Classical Heisenberg spins on the double hcp lattice, with J₁, J₁′, J₁″, J₂ and J₄

The infinite double hcp lattice has sites (0,0,0), (0,0,2) of type A and (0,1,−1), (1,0,1) of type B, repeated with periods (1,1,0), (−1,2,0) and (0,0,4), with metric R² = x² + xy + y² + 2z². Each site has a classical unit vector S in three dimensions, and H = Σ J Sᵢ·Sⱼ, counting each pair once, with couplings labelled by symmetry class.

class | R² | example | pairs per site
1 | 3 | (0,0,0) to (1,0,1), A–B | 3
1′ | 3 | (0,0,0) to (1,1,0), A–A | 3/2
1″ | 3 | (1,0,1) to (0,2,1), B–B | 3/2
2 | 6 | (0,0,0) to (0,2,1), A–B | 3
4 | 9 | (0,0,0) to (2,1,1), A–B | 6

Bound the ground-state energy per site, E₀, for (J₁, J₁′, J₁″, J₂, J₄) = (6, 3, −2, 1, 2), (10, 6, 7, −3, 2), (4, 3, 4, 3, −2) and (12, 6, −7, −2, −3).

Decimal bounds are rounded outwards (lower ones down, upper ones up). Gaps come from the printed bounds.

The Luttinger–Tisza method relaxes |S| = 1 on every site to ⟨|S|²⟩ = 1 on average. The energy is then a quadratic form in Fourier modes, so E₀ ≥ min λ(k), where λ is the lowest eigenvalue of Λ = ½ Σ J e^(ik·r), summed over the separations r from one sublattice to another. Here k·r = ux + vy + wz, and the sublattices are those of (0,0,0), (0,0,2), (1,0,1) and (0,1,−1). The nonzero upper entries are
Λ₁₁ = Λ₂₂ = J₁′(cos(2u−v) + cos(u+v) + cos(u−2v))
Λ₁₃ = (1/2)J₁(e^(i(u+w)) + e^(i(−v+w)) + e^(i(−u+v+w))) + (1/2)J₂(e^(i(2u−2v+w)) + e^(i(2v+w)) + e^(i(−2u+w))) + (1/2)J₄(e^(i(3u−v+w)) + e^(i(2u+v+w)) + e^(i(u−3v+w)) + e^(i(−u−2v+w)) + e^(i(−2u+3v+w)) + e^(i(−3u+2v+w)))
Λ₁₄ = (1/2)J₁(e^(i(u−v−w)) + e^(i(v−w)) + e^(i(−u−w))) + (1/2)J₂(e^(i(2u−w)) + e^(i(−2v−w)) + e^(i(−2u+2v−w))) + (1/2)J₄(e^(i(3u−2v−w)) + e^(i(2u−3v−w)) + e^(i(u+2v−w)) + e^(i(−u+3v−w)) + e^(i(−2u−v−w)) + e^(i(−3u+v−w)))
Λ₂₃ = (1/2)J₁(e^(i(u−w)) + e^(i(−v−w)) + e^(i(−u+v−w))) + (1/2)J₂(e^(i(2u−2v−w)) + e^(i(2v−w)) + e^(i(−2u−w))) + (1/2)J₄(e^(i(3u−v−w)) + e^(i(2u+v−w)) + e^(i(u−3v−w)) + e^(i(−u−2v−w)) + e^(i(−2u+3v−w)) + e^(i(−3u+2v−w)))
Λ₂₄ = (1/2)J₁(e^(i(u−v+w)) + e^(i(v+w)) + e^(i(−u+w))) + (1/2)J₂(e^(i(2u+w)) + e^(i(−2v+w)) + e^(i(−2u+2v+w))) + (1/2)J₄(e^(i(3u−2v+w)) + e^(i(2u−3v+w)) + e^(i(u+2v+w)) + e^(i(−u+3v+w)) + e^(i(−2u−v+w)) + e^(i(−3u+v+w)))
Λ₃₃ = Λ₄₄ = J₁″(cos(2u−v) + cos(u+v) + cos(u−2v))

Symmetric points of the zone, with some exact eigenvalues, are:
k₁ = (0°, 0°, 0°): 3J₁′, 3J₁″, and two more
k₂ = (0°, 0°, 45°)
k₃ = (120°, 0°, 0°): −3J₁″/2 (×2), −3J₁′/2 (×2)
k₄ = (60°, −60°, 0°): −J₁″, −J₁′, and two more
k₅ = (120°, 0°, 45°): −3J₁″/2 (×2), −3J₁′/2 (×2)
k₆ = (120°, 60°, 45°)

For (6, 3, −2, 1, 2), in terms of each class's mean C = ⟨Sᵢ·Sⱼ⟩, the energy per site is E = 18C₁ + (9/2)C₁′ − 3C₁″ + 3C₂ + 12C₄ ≥ −81/2. A squared sum of the spins a, b, c, … of a cluster is never negative, and averaging it over the cluster's symmetry images constrains these means. Brackets give the classes of its pairs. Elaborate squares can do better than simple ones, but are listed only where they match the best bound from λ.
On the triangle a (0,0,0), b (−1,2,0), c (2,1,1) [ab in class 1′; ac, bc in 4], ⟨|a + b + 2c|²⟩ = 6 + 2C₁′ + 8C₄, so L₁ = 3 + C₁′ + 4C₄ ≥ 0.
On the equilateral triangle a (0,0,0), b (0,−1,1), c (1,0,1) [ab, ac in 1; bc in 1″], ⟨|2a + b + c|²⟩ = 6 + 8C₁ + 2C₁″, so L₂ = 3 + 4C₁ + C₁″ ≥ 0.
On (0,0,0), (1,0,1), (2,1,1) [ab in 1; bc in 1″; ac in 4], ⟨|a + 2b − c|²⟩ = 6 + 4C₁ − 4C₁″ − 2C₄, so L₃ = 3 + 2C₁ − 2C₁″ − C₄ ≥ 0.
On (0,0,0), (−2,1,0), (0,2,1) [ab in 1′; ac in 2; bc in 4], ⟨|a + b + 2c|²⟩ = 6 + 2C₁′ + 4C₂ + 4C₄, so L₄ = 3 + C₁′ + 2C₂ + 2C₄ ≥ 0. So E + 63/2 = 3L₁ + 3L₂ + 3L₃ + (3/2)L₄ ≥ 0.
In floating point, λ = −32.3415, −23.0102, −9/2, −7.9330, −9/2, −6.0453 at the symmetric points. The least found is −32.3415, at k₁. That is weaker than the bound so far. The eigenvector at (0°, 0°, 0°) would need |S|² = (0.78, 0.78, 1.22, 1.22) on the sublattices.
Lyons and Kaplan fix ⟨|S|²⟩ on each type of site, so a shift of Λ’s diagonal that sums to zero costs unit spins nothing. Adding −15/2 on A and 15/2 on B lifts the least λ to −63/2, at k₁.
Collinear spins at azimuth k·r + φ on the site at r (one φ for each sublattice), with k = (0°, 0°, 0°), φ = (0°, 0°, 180°, 180°), all at polar angle 90° (as whenever none is given), have C = (−1, 1, 1, −1, −1) and E = −63/2. So E₀ = −63/2. Relative to the size of the upper bound, the gaps were 29% (bonds) and 0 (squares).

For (10, 6, 7, −3, 2), E = 30C₁ + 9C₁′ + (21/2)C₁″ − 9C₂ + 12C₄ ≥ −141/2.
On the rectangle a (2,−1,0), b (0,0,0), c (2,1,1), d (0,2,1) [ab in 1′; cd in 1″; ac, bd in 2; ad, bc in 4], ⟨|a − b − c + d|²⟩ = 4 − 2C₁′ − 2C₁″ − 4C₂ + 4C₄, so L₅ = 2 − C₁′ − C₁″ − 2C₂ + 2C₄ ≥ 0.
On the regular tetrahedron a (0,0,0), b (0,−1,1), c (1,0,1), d (−1,1,1) [ab, ac, ad in 1; bc, bd, cd in 1″], ⟨|a + b + c + d|²⟩ = 4 + 6C₁ + 6C₁″, so L₆ = 2 + 3C₁ + 3C₁″ ≥ 0.
On the rhombus a (0,0,0), b (1,1,0), c (0,−1,1), d (1,0,1) [ac, ad, bd in 1; ab in 1′; cd in 1″; bc in 4], ⟨|a + b + c + d|²⟩ = 4 + 6C₁ + 2C₁′ + 2C₁″ + 2C₄, so L₇ = 2 + 3C₁ + C₁′ + C₁″ + C₄ ≥ 0.
On the tetrahedron a (0,0,0), b (1,1,0), c (−1,2,0), d (0,−1,1) [ad in 1; ab, ac, bc in 1′; bd, cd in 4], ⟨|a + b + c + d|²⟩ = 4 + 2C₁ + 6C₁′ + 4C₄, so L₈ = 2 + C₁ + 3C₁′ + 2C₄ ≥ 0. So E + 59/2 = (9/8)L₅ + (7/8)L₆ + 9L₇ + (3/8)L₈ + (27/4)(1 − C₂) ≥ 0.
Here λ = −13.5341, −3.8827, −21/2, −29.5054, −21/2, −22.7711 at the symmetric points. The least found is −29.5054, at k₄. That is weaker than the bound so far.
Adding −1/2 on A and 1/2 on B lifts the least λ to −59/2, at k₄.
Collinear spins with k = (60°, −60°, 0°), φ = (0°, 0°, 120°, −120°) have C = (−1/3, −1/3, −1/3, 1, −1/3) and E = −59/2. So E₀ = −59/2. The gaps were 139% (bonds) and 0 (squares).

For (4, 3, 4, 3, −2), E = 12C₁ + (9/2)C₁′ + 6C₁″ + 9C₂ − 12C₄ ≥ −87/2.
On the sites of L₅, ⟨|a − b + c − d|²⟩ = 4 − 2C₁′ − 2C₁″ + 4C₂ − 4C₄, so L₉ = 2 − C₁′ − C₁″ + 2C₂ − 2C₄ ≥ 0.
On the regular octahedron a (0,0,0), b (1,1,0), c (−1,2,0), d (1,0,1), e (−1,1,1), f (0,2,1) [ad, ae, bd, bf, ce, cf in 1; ab, ac, bc in 1′; de, df, ef in 1″; af, be, cd in 2], ⟨|a + b + c + d + e + f|²⟩ = 6 + 12C₁ + 6C₁′ + 6C₁″ + 6C₂, so L₁₀ = 1 + 2C₁ + C₁′ + C₁″ + C₂ ≥ 0.
On the tetrahedron a (0,0,0), b (−2,1,0), c (1,0,1), d (0,2,1) [ac in 1; ab in 1′; cd in 1″; ad in 2; bc, bd in 4], ⟨|a − b + c + d|²⟩ = 4 + 2C₁ − 2C₁′ + 2C₁″ + 2C₂ − 4C₄, so L₁₁ = 2 + C₁ − C₁′ + C₁″ + C₂ − 2C₄ ≥ 0.
On (−2,1,0), (1,0,1), (0,2,1) [bc in 1″; ab, ac in 4], L₁₂ = ⟨|b + c − a|²⟩ = 3 + 2C₁″ − 4C₄ ≥ 0.
On the tetrahedron a (0,0,0), b (−1,2,0), c (1,0,1), d (2,1,1) [ac in 1; ab in 1′; cd in 1″; bc in 2; ad, bd in 4], ⟨|a + b + c − d|²⟩ = 4 + 2C₁ + 2C₁′ − 2C₁″ + 2C₂ − 4C₄, so L₁₃ = 2 + C₁ + C₁′ − C₁″ + C₂ − 2C₄ ≥ 0. So E + 309/20 = (9/10)L₉ + (24/5)L₁₀ + (9/10)L₁₁ + (27/20)L₁₂ + (3/2)L₁₃ ≥ 0.
Here λ = 1.3759, 3.9617, −6, −12.5139, −6, −9.8836 at the symmetric points. The least found is −13.4661, at k = (45.3°, −45.3°, 0°). A grid of N steps along each reciprocal period misses at most B(2π/N)²/8, where B sums bounds on Λ's second derivatives in those phases. With B = 3683/48, the grids N = 8, 64, 8192 (refined only where needed, in interval arithmetic) have the least λ = −13.4646, −13.4646, −13.46606, and so prove E₀ ≥ −19.4, −13.558, −13.4661, in 3 s.
Adding −11/50 on A and 11/50 on B lifts the least λ to −13.4640, at k = (45.3°, −45.3°, 0°). With B = 3683/48, the grid N = 8192 has the least λ = −13.4640, and so proves E₀ ≥ −13.4641, in 3 s.
Coplanar spins with k = (45.3°, −45.3°, 0°), φ = (0°, 0°, −122.7°, 122.7°) have C = (−0.13317, −0.14542, −0.14542, −0.38304, 0.57431) and E ≤ −13.4640. So −13.4641 ≤ E₀ ≤ −13.4640. The gaps were 223% (bonds), 15% (squares), 0.016% (Luttinger–Tisza) and 0.00074% (Lyons–Kaplan, all from the grid and rounding).

For (12, 6, −7, −2, −3), E = 36C₁ + 9C₁′ − (21/2)C₁″ − 6C₂ − 18C₄ ≥ −159/2.
On the tetrahedron a (2,−1,0), b (0,0,0), c (1,0,1), d (0,2,1) [ac, bc in 1; ab in 1′; cd in 1″; bd in 2; ad in 4], L₁₄ = ⟨|a + b + 2c − d|²⟩ = 7 + 8C₁ + 2C₁′ − 4C₁″ − 2C₂ − 2C₄ ≥ 0.
On the sites of L₁₄, ⟨|a + b + c − d|²⟩ = 4 + 4C₁ + 2C₁′ − 2C₁″ − 2C₂ − 2C₄, so L₁₅ = 2 + 2C₁ + C₁′ − C₁″ − C₂ − C₄ ≥ 0.
On the tetrahedron a (0,0,0), b (3,−1,1), c (1,0,1), d (2,1,1) [ac in 1; bc, bd, cd in 1″; ab, ad in 4], L₁₆ = ⟨|2a − b + c − d|²⟩ = 7 + 4C₁ − 2C₁″ − 8C₄ ≥ 0.
On the octahedron a (2,−1,0), b (0,0,0), c (1,1,0), d (1,0,1), e (2,1,1), f (0,2,1) [ad, bd, cd, ce, cf in 1; ab, ac, bc in 1′; de, df, ef in 1″; ae, bf in 2; af, be in 4], ⟨|c + e + f − a − b − d|²⟩ = 6 + 6C₁ − 2C₁′ − 2C₁″ − 4C₂ − 4C₄, so L₁₇ = 3 + 3C₁ − C₁′ − C₁″ − 2C₂ − 2C₄ ≥ 0.
On the regular tetrahedron a (2,−1,0), b (0,0,0), c (1,1,0), d (1,0,1) [ad, bd, cd in 1; ab, ac, bc in 1′], L₁₈ = ⟨|a + b + c + 2d|²⟩ = 7 + 12C₁ + 6C₁′ ≥ 0. So E + 935/28 = (39/28)L₁₄ + (9/14)L₁₅ + (3/2)L₁₆ + (9/7)L₁₇ + (8/7)L₁₈ ≥ 0.
Here λ = −24.3965, −22.7662, −9, −13.1473, −9, −10.1888 at the symmetric points. The least found is −30.4723, at k = (57.8°, 0°, 0°). With B = 1373/12, the grids N = 8, 64, 8192 have the least λ = −30.0677, −30.4543, −30.4723, and so prove E₀ ≥ −38.9, −30.60, −30.4724, in 4 s. The eigenvector there would need |S|² = (0.86, 0.86, 1.14, 1.14) on the sublattices.
Adding −13/4 on A and 13/4 on B lifts the least λ to −121/4, at k = (60°, 0°, 0°). With B = 1373/12, the grid N = 8192 has the least λ = −30.2500, and so proves E₀ ≥ −30.2501, in 3 s.
Coplanar spins with k = (60°, 0°, 0°), φ = (0°, 0°, 180°, 180°) have C = (−2/3, 1/6, 1/6, 0, 1/3) and E = −121/4. So −30.2501 ≤ E₀ ≤ −121/4. The gaps were 163% (bonds), 10% (squares), 0.74% (Luttinger–Tisza) and 0.00033% (Lyons–Kaplan, all from the grid and rounding).